Testing a 2-RDM bound against second-order perturbation theory: the π electrons of thiazole with its C4–H8 bond stretched to 2.10 Å

Thiazole (C₃H₃NS, SMILES c1cscn1, with its heavy atoms numbered from the left), with its C4–H8 bond stretched from 1.07 to 2.10 Å. Bond lengths in Å: C1–C2 1.36; C4–N 1.28. We keep 6 electrons in 5 localized RHF/6-31G orbitals, and freeze the other 38. Filled in the mean field: 1 = π(C4–N), 2 = p(S), 3 = π(C1–C2). Empty: 4 = π*(C4–N), 5 = π*(C1–C2).

H = Σ h_pq E_pq + ½ Σ (pq|rs)(E_pq E_rs − δ_qr E_ps), where E_pq = a_p†a_q + b_p†b_q, and a and b annihilate up and down electrons. Our bounds are for this finite model, defined by these rounded integrals, with h_pq = h_qp, (pq|rs) = (qp|rs) = (rs|pq) and all others zero. Repulsion integrals under 12 were replaced by their mean field. All energies are in millihartree.
h11 = −1964, h22 = −1825, h33 = −1855, h44 = −1594, h55 = −1538, h12 = −27, h13 = −68, h14 = 24, h15 = 9, h23 = −31, h24 = −36, h25 = 18, h34 = 8, h35 = −12, h45 = 33
(11|11) = 486, (11|22) = 238, (11|33) = 265, (11|44) = 463, (11|55) = 284, (22|22) = 429, (22|33) = 243, (22|44) = 275, (22|55) = 252, (33|33) = 435, (33|44) = 257, (33|55) = 437, (44|44) = 478, (44|55) = 272, (55|55) = 461
(12|12) = 12, (13|13) = 17, (14|14) = 134, (15|15) = 28, (24|24) = 36, (25|25) = 24, (34|34) = 23, (35|35) = 124, (45|45) = 26
(11|14) = −51, (11|15) = −57, (11|23) = −19, (11|24) = 61, (11|34) = −41, (11|35) = 35, (11|45) = 47, (22|13) = −12, (22|14) = 31, (22|24) = −52, (22|25) = 43, (22|35) = −29, (22|45) = −27, (33|12) = −13, (33|13) = 17, (33|14) = −17, (33|15) = 39, (33|23) = 12, (33|25) = −47, (33|34) = 44, (44|12) = 14, (44|15) = −53, (44|23) = −17, (44|24) = 55, (44|34) = −48, (44|35) = 19, (44|45) = 31, (55|12) = −18, (55|13) = 23, (55|14) = −35, (55|15) = 38, (55|25) = −47, (55|34) = 43
(12|14) = 35, (13|14) = −31, (13|35) = 30, (13|45) = 13, (14|15) = 20, (14|34) = −14, (14|45) = −40, (15|24) = −13, (15|25) = −12, (15|34) = 19, (15|45) = −13, (23|35) = −32, (24|25) = −14, (24|34) = −12, (24|45) = 13, (35|45) = 35

To see why a bound on the energy E of the lowest singlet is loose, we weaken the correlation. Let F = Σ ε_p n_p, where ε is the diagonal of the Fock matrix, and replace H by F + λ(H − F). Does the bound get the energy right to second order in λ, and which conditions make it do so? The variational 2-RDM (two-electron reduced density matrix) lower bound, or bootstrap, is a semidefinite program. Its unknowns are the one- and two-body moments (expectation values), and it minimizes ⟨H⟩ under conditions that the true state meets. The moments that it finds, the minimizer, need not be those of any state. They can be taken real, and averaged over spin rotations. We start with the sum rules ⟨N⟩ = 6, ⟨E_pq N⟩ = 6⟨E_pq⟩ and ⟨S²⟩ = 0, and with ⟨O†O⟩ ≥ 0 for every O that removes two electrons (the P condition), adds two (Q) or moves one (G). At each step we try further conditions, shortlist them by their results, and from that list keep the cheapest that gains at least half as much as the best, as λ → 0 when we aim at weak coupling and otherwise at λ = 1. But if we aim at weak coupling and some get the second order right, we keep the cheapest of those.

For orbital 1, say, α1 = a1†a1, β1 = b1†b1, α1′ = 1 − α1, n1 = E11, m1 = 2 − n1, S1 is its spin, and d1 projects on double occupation. A configuration lists the number of electrons in each orbital. The upper bound comes from a trial state, here the lowest singlet eigenvector, at −7066.857. Its main configurations, with their weights rounded down, are 22200 92.4%, 22002 3.0%, 02220 2.7%, 12111 0.55%, 12120 0.23%, 22011 0.13%. Numbers are computed in floating point unless they are called proved. Proved bounds are rounded outwards. Unproved energies and gains can be off by 1 in their last digit, as we round them so that they add up. Working uses the printed numbers, an expectation value given without working uses the unrounded moments, and a 0 may be a small number rounded.

The ε_p = h_pp + Σ_i [2(pp|ii) − (pi|pi)], summed over filled i, are −501, −446, −421, 203 and 232. The mean-field determinant has ⟨H⟩ = −7012.
Second-order perturbation theory lowers the energy by λ² times the sum over excitations of a squared matrix element divided by the rise in F. That is 134²/1408 ≈ 12.75 for 11→44, 124²/1306 ≈ 11.77 for 33→55, 4·19²/1357 ≈ 1.06 for 13→45, 36²/1298 ≈ 1.00 for 22→44, 2·20²/1437 ≈ 0.56 for 11→45, 28²/1466 ≈ 0.53 for 11→55, 4·13²/1382 ≈ 0.49 for 12→45, 24²/1356 ≈ 0.42 for 22→55 and 1.46 for the rest, which add up to 30.04.

At λ = 1, ½ and ¼, the lowest singlet's energy less the determinant's, divided by λ², is −54.857, −38.467 and −33.689. The gaps that P, Q and G leave, divided by λ², are 3.816, 2.082 and 1.624. Their limit as λ → 0 comes from another semidefinite program, for the first- and second-order changes in the moments, and is 1.371. It isn't zero, so P, Q and G get even the second-order energy wrong.

Step 1. We aim at weak coupling, and look at λ = ¼, with the lowest eigenvector there as the trial state. We show a few of the moments, rounded, in units of 10⁻⁵. We mostly pick ones that differ a lot from the trial state's, or that a test below depends on.
moment | meaning | trial state | minimizer
m1m3 | holes in π(C4–N) times holes in π(C1–C2) | 9 | 85
m1n4 | holes in π(C4–N) times electrons in π*(C4–N) | 305 | 339
m1n5 | holes in π(C4–N) times electrons in π*(C1–C2) | 26 | 95
m3n4 | holes in π(C1–C2) times electrons in π*(C4–N) | 23 | 93
n4n5 | electrons in π*(C4–N) times electrons in π*(C1–C2) | 15 | 101
E41² | a pair from π(C4–N) to π*(C4–N) | −5340 | −5581
E53² | a pair from π(C1–C2) to π*(C1–C2) | −5364 | −5595
Against the trial state, the minimizer changes the terms of H that move no electrons by +0.107. Among the others, it saves most on moving a pair from π(C4–N) to π*(C4–N) (−0.081), then a pair from π(C1–C2) to π*(C1–C2) (−0.072), then two electrons from π(C4–N) and π(C1–C2) to π*(C4–N) and π*(C1–C2) (−0.039).
With K = n4 + n5 electrons excited, ⟨K(K − 1)⟩/⟨K⟩ would be 1 for double excitations alone. It is 1.00 in the trial state and 1.50 in the minimizer, whose excitations come in larger bunches.

To leading order, a double excitation's probability is the square of its amplitude, the moment that moves two electrons from given filled to given empty spin orbitals. So the sum of those squares, divided by half the number of excited electrons, should be at most 1 to that order. It is 0.999 in the trial state and 1.053 in the minimizer, which gets more amplitude than it pays for in excited electrons.

To find the numbered tests, we scan thousands of simple inequalities at the minimizer, and pick a few that it breaks, favouring short ones with a large estimated gain.

Erdahl's T2 condition is ⟨O†O + OO†⟩ ≥ 0 for any sum O of products of a creator followed by two annihilators. The three-body terms cancel.
(1) This tests the amplitude for moving two electrons from π(C1–C2) and π*(C4–N) to π(C4–N) and π*(C1–C2) with the T2 operators u = E34a1, v = E54a4 and w = β5a5, writing (u,v) for ⟨u†v + vu†⟩.
(u,u) = ⟨m1 − ½ m1m3 − ½ m1n4 + ½ m3n4 − 2 S3·S4⟩ = 173 − ½(85) − ½(339) + ½(93) − 2(−3) = 13.5
(v,v) = ⟨½ n5 + d4 − ½ n4n5⟩ = ½(177) + 90 − ½(101) = 128
(w,w) = ⟨α5β5 + α5′β5⟩ = ⟨½ n5⟩ = ½(177) = 88.5
(u,v) = ⟨−½ E13E54 − ½ E53E14⟩ = −½(−56) − ½(−61) = 58.5
(u,w) = 0
(v,w) = ⟨½ E54²⟩ = ½(67) = 33.5
For O = 4u − 2v + w, (O,O) = 16(13.5) + 4(128) + 88.5 − 16(58.5) + 8(0) − 4(33.5) = −253.5, which is impossible. The trial state gives 383. Mixing in 253.5/636.5 ≈ 40% of the trial state would repair it, so alone it can close at most that much of the gap.

T1 is like T2, but for products of three annihilators.
(2) This tests the amplitude for moving a pair from π*(C4–N) to π*(C1–C2) with the T1 operators u = a1a4b4, v = a3b4a5 and w = a1a5b5.
(u,u) = ⟨α1α4β4 + α1′α4′β4′⟩ = ⟨½ m1 + d4 − ½ m1n4⟩ = ½(173) + 90 − ½(339) = 7
(v,v) = ⟨α3β4α5 + α3′β4′α5′⟩ = ⟨½ m3 − ¼ m3n4 − ¼ m3n5 + ¼ n4n5 − ⅓ S3·S4 + ⅓ S3·S5 − ⅓ S4·S5⟩ = ½(166) − ¼(93) − ¼(325) + ¼(101) − ⅓(−3) + ⅓(0) − ⅓(−3) = 5.75
(w,w) = ⟨α1α5β5 + α1′α5′β5′⟩ = ⟨½ m1 + d5 − ½ m1n5⟩ = ½(173) + 84 − ½(95) = 123
(u,v) = ⟨−a3†a5†a4a1⟩ = ⟨−⅙ E31E54 + ⅙ E51E34⟩ = −⅙(3) + ⅙(2) ≈ −0.2
(u,w) = ⟨a5†b5†b4a4⟩ = ⟨½ E54²⟩ = ½(67) = 33.5
(v,w) = ⟨−a1†b5†b4a3⟩ = ⟨−⅓ E13E54 − ⅙ E53E14⟩ = −⅓(−56) − ⅙(−61) ≈ 28.8
For O = 2u + 2v − w, (O,O) = 4(7) + 4(5.75) + 123 + 8(−0.2) − 4(33.5) − 4(28.8) ≈ −77, which is impossible. The trial state gives 45.

T2′ extends T2 by letting each of its two squares add its own single annihilators, on any of the same orbitals, to O. Braces limit O to some orbitals. Three sets in braces give the orbitals for each of O's three factors. Doublet or quartet limits O to that spin.
A condition's cost is its number of Lagrange multipliers: one for an equation or inequality, and r(r + 1)/2 for each spin block with r rows, which makes 1000 for P, Q and G.
Several candidates are chosen in advance, with each factor on all the filled or all the empty orbitals. They include two blocks of T2′ that we already expect, together, to get the second order right. To search for good orbitals for another condition, we estimate the gains of many choices at the λ that we look at, solve with up to three of the most promising, and list the best at that λ. Other candidates may just take the orbitals of a numbered test. In all we solve with 19 conditions, and list 13.
condition | cost | gap/λ² at 1 | at ½ | at ¼ | as λ → 0
(1) alone | 1 | 3.786 | 1.933 | 1.501 | 1.292
(2) with any coefficients | 6 | 3.523 | 1.643 | 1.252 | 1.070
T1 on {3,4,5} | 37 | 3.812 | 2.000 | 1.521 | 1.276
quartet T1 | 55 | 3.816 | 2.082 | 1.624 | 1.371
T1 on {1,2,3}{4,5}{4,5} | 84 | 3.191 | 1.172 | 0.820 | 0.707
T1 on {1,3}{1,4,5}{1,4,5} | 130 | 2.560 | 1.256 | 0.978 | 0.835
T2′ on {3}†{1,3}{4,5} | 146 | 3.619 | 1.678 | 1.197 | 0.958
quartet T2 on {3,4,5}†{1,4,5}{3,4,5} | 171 | 2.169 | 0.965 | 0.765 | 0.672
T2 on {4,5}†{1,2,3}{1,2,3} | 192 | 3.816 | 2.082 | 1.624 | 1.371
T2′ on {1,2,3}†{4,5}{4,5} | 259 | 3.408 | 1.146 | 0.489 | 0.051
T2′ on {4,5}†{1,2,3}{1,2,3} | 427 | 3.330 | 1.066 | 0.460 | 0.091
T2′ on {1,2,3}†{4,5}{4,5} plus T2′ on {4,5}†{1,2,3}{1,2,3} | 686 | 3.208 | 0.995 | 0.406 | 0.000
T2 on {1,2,3}†{1,2,3}{4,5} | 837 | 2.585 | 0.652 | 0.282 | 0.154
The cheapest that gets the second order right, to these digits, is T2′ on {1,2,3}†{4,5}{4,5} plus T2′ on {4,5}†{1,2,3}{1,2,3}. We keep T2′ on {1,2,3}†{4,5}{4,5} plus T2′ on {4,5}†{1,2,3}{1,2,3}.

Step 2. We aim at full strength, and look at λ = 1. The unit is now 10⁻⁴.
moment | meaning | trial state | minimizer
m1n5 | holes in π(C4–N) times electrons in π*(C1–C2) | 138 | 473
n4n5 | electrons in π*(C4–N) times electrons in π*(C1–C2) | 143 | 537
E51 | an electron from π(C4–N) to π*(C1–C2) | −139 | −70
E41² | a pair from π(C4–N) to π*(C4–N) | −3316 | −3437
E54² | a pair from π*(C4–N) to π*(C1–C2) | 151 | 264
Against the trial state, the minimizer changes the terms of H that move no electrons by +6.74. Among the others, it saves most on moving a pair from π(C4–N) to π*(C4–N) (−1.62), then an electron from π(C4–N) to π*(C1–C2) (−1.55), then a pair from π(C1–C2) to π*(C1–C2) (−1.50).
⟨K(K − 1)⟩/⟨K⟩ is 1.54, against 1.06 in the trial state.

(3) This tests the amplitude for moving two electrons from π(C1–C2) and π*(C4–N) to π(C4–N) and π*(C1–C2) with the T2 operators u = b5†a1a4, v = b5†a3a5 and w = b4†a1a5.
(u,u) = ⟨α1α4β5′ + α1′α4′β5⟩ = ⟨½ n4 − ¼ m1n4 + ¼ m1n5 − ¼ n4n5 + ⅓ S1·S4 + ⅓ S1·S5 + ⅓ S4·S5⟩ = 32
(v,v) = ⟨α3α5β5′ + α3′α5′β5⟩ = ⟨½ n5 − d5 + ⅔ S3·S5⟩ = 45
(w,w) = ⟨α1β4′α5 + α1′β4α5′⟩ = ⟨½ n5 + ¼ m1n4 − ¼ m1n5 − ¼ n4n5 + ⅓ S1·S4 + ⅓ S1·S5 + ⅓ S4·S5⟩ = 494
(u,v) = ⟨a3†a5†a4a1⟩ = ⟨⅙ E31E54 − ⅙ E51E34⟩ = −10
(u,w) = ⟨−a5†b5†b4a4⟩ = ⟨−½ E54²⟩ = −132
(v,w) = ⟨−a1†b5†b4a3⟩ = ⟨−⅓ E13E54 − ⅙ E53E14⟩ = 144
For O = 2u − 2v + w, (O,O) = 4(32) + 4(45) + 494 − 8(−10) + 4(−132) − 4(144) = −222, which is impossible. The trial state gives 149.

We can ask that a few orbitals have a positive reduced density matrix, with only the electron numbers and spins that the other orbitals can complete. Its higher moments are new unknowns, shared with any other condition on those orbitals.
We solve with 8 conditions, and list 6.
condition | cost | gap/λ² at 1 | at ½ | at ¼ | as λ → 0
(3) for every choice of orbitals | 120 | 3.055 | 0.897 | 0.366 | 0.000
density matrices of {1,3,5} and {1,4,5} | 182 | 2.304 | 0.473 | 0.149 | 0.000
T2 on {3,4,5}†{1,5}{4,5} | 276 | 2.356 | 0.710 | 0.298 | 0.000
T1 on {1,3}{4,5}{1,2,4,5} | 289 | 1.859 | 0.510 | 0.200 | 0.000
T2 on {4,5}†{1,2,3}{4,5} | 378 | 2.785 | 0.718 | 0.271 | 0.000
T2 on {1,2,3}†{1,2,3}{4,5} | 837 | 2.544 | 0.588 | 0.195 | 0.000
We keep the density matrices of {1,3,5} and {1,4,5}.

Step 3. We aim at full strength, and look at λ = 1.
moment | meaning | trial state | minimizer
m2 | holes in p(S) | 74 | 114
m1n5 | holes in π(C4–N) times electrons in π*(C1–C2) | 138 | 230
n4n5 | electrons in π*(C4–N) times electrons in π*(C1–C2) | 143 | 266
E41² | a pair from π(C4–N) to π*(C4–N) | −3316 | −3397
E53² | a pair from π(C1–C2) to π*(C1–C2) | −3491 | −3581
Against the trial state, the minimizer changes the terms of H that move no electrons by +5.44. Among the others, it saves most on moving a pair from π(C1–C2) to π*(C1–C2) (−1.12), then a pair from π(C4–N) to π*(C4–N) (−1.09), then an electron from π(C1–C2) to π*(C4–N) (−0.76).

We solve with 11 conditions, and list 6.
condition | cost | gap/λ² at 1 | at ½ | at ¼ | as λ → 0
T2′ on {1,2} | 81 | 2.304 | 0.473 | 0.149 | 0.000
T1 on {1,2,3}{4,5}{4,5} | 84 | 2.222 | 0.473 | 0.149 | 0.000
T1 on {1,3,4,5} | 220 | 1.740 | 0.438 | 0.142 | 0.000
T2 on {4,5}†{1,2,3}{4,5} | 378 | 2.198 | 0.462 | 0.146 | 0.000
T2 on {2,3,4,5}†{1,4}{1,5} | 484 | 1.701 | 0.408 | 0.140 | 0.000
T2 on {1,2,3}†{1,2,3}{4,5} | 837 | 1.963 | 0.384 | 0.112 | 0.000
We keep T1 on {1,3,4,5}.

Step 4. We aim at full strength, and look at λ = 1.
moment | meaning | trial state | minimizer
m2 | holes in p(S) | 74 | 117
m2n4 | holes in p(S) times electrons in π*(C4–N) | 82 | 171
n4n5 | electrons in π*(C4–N) times electrons in π*(C1–C2) | 143 | 226
E42² | a pair from p(S) to π*(C4–N) | −635 | −838
E53² | a pair from π(C1–C2) to π*(C1–C2) | −3491 | −3525
Against the trial state, the minimizer changes the terms of H that move no electrons by +3.76. Among the others, it saves most on moving a pair from p(S) to π*(C4–N) (−0.73), then a pair from π(C1–C2) to π*(C1–C2) (−0.42), then an electron from p(S) to π*(C4–N) (−0.41).

We solve with 5 conditions, and list 4.
condition | cost | gap/λ² at 1 | at ½ | at ¼ | as λ → 0
T1 on {1,2,3}{4,5}{4,5} | 84 | 1.736 | 0.438 | 0.142 | 0.000
T2 on {4,5}†{1,2,3}{4,5} | 378 | 1.725 | 0.434 | 0.139 | 0.000
quartet T2 on {1,3,4,5}†{1,2,4,5}{2,3,4,5} | 820 | 0.614 | 0.079 | 0.012 | 0.000
all of T1 | 875 | 0.374 | 0.065 | 0.015 | 0.000
We keep quartet T2 on {1,3,4,5}†{1,2,4,5}{2,3,4,5}.

At λ = 1 the gap is now 0.614, and the error in the second-order energy has gone from 1.371 to 0.000. Leaving out each addition in turn would lose 0.012, 0.005, 0.000 and 1.126 at λ = 1. For comparison, P, Q and G would leave 0.387 with all of T1 at a cost of 875, or 0.015 with all of T2′ at a cost of 10455.

For the conditions that we kept, the Lagrange multipliers write H as a constant plus terms with nonnegative expectation values (a sum-of-squares certificate, too long to print). Rounding them and the trial state, checking in exact arithmetic and rounding the result outwards proves −7067.471 ≤ E ≤ −7066.856.
Evaluating the certificate in the trial state shows where the remaining gap is, rounded so as to add up: 0.045 in P, 0.099 in Q, 0.211 in G, 0.017 in T2′ on {1,2,3}†{4,5}{4,5} plus T2′ on {4,5}†{1,2,3}{1,2,3}, 0.017 in the density matrices of {1,3,5} and {1,4,5}, 0.003 in T1 on {1,3,4,5} and 0.222 in quartet T2 on {1,3,4,5}†{1,2,4,5}{2,3,4,5}.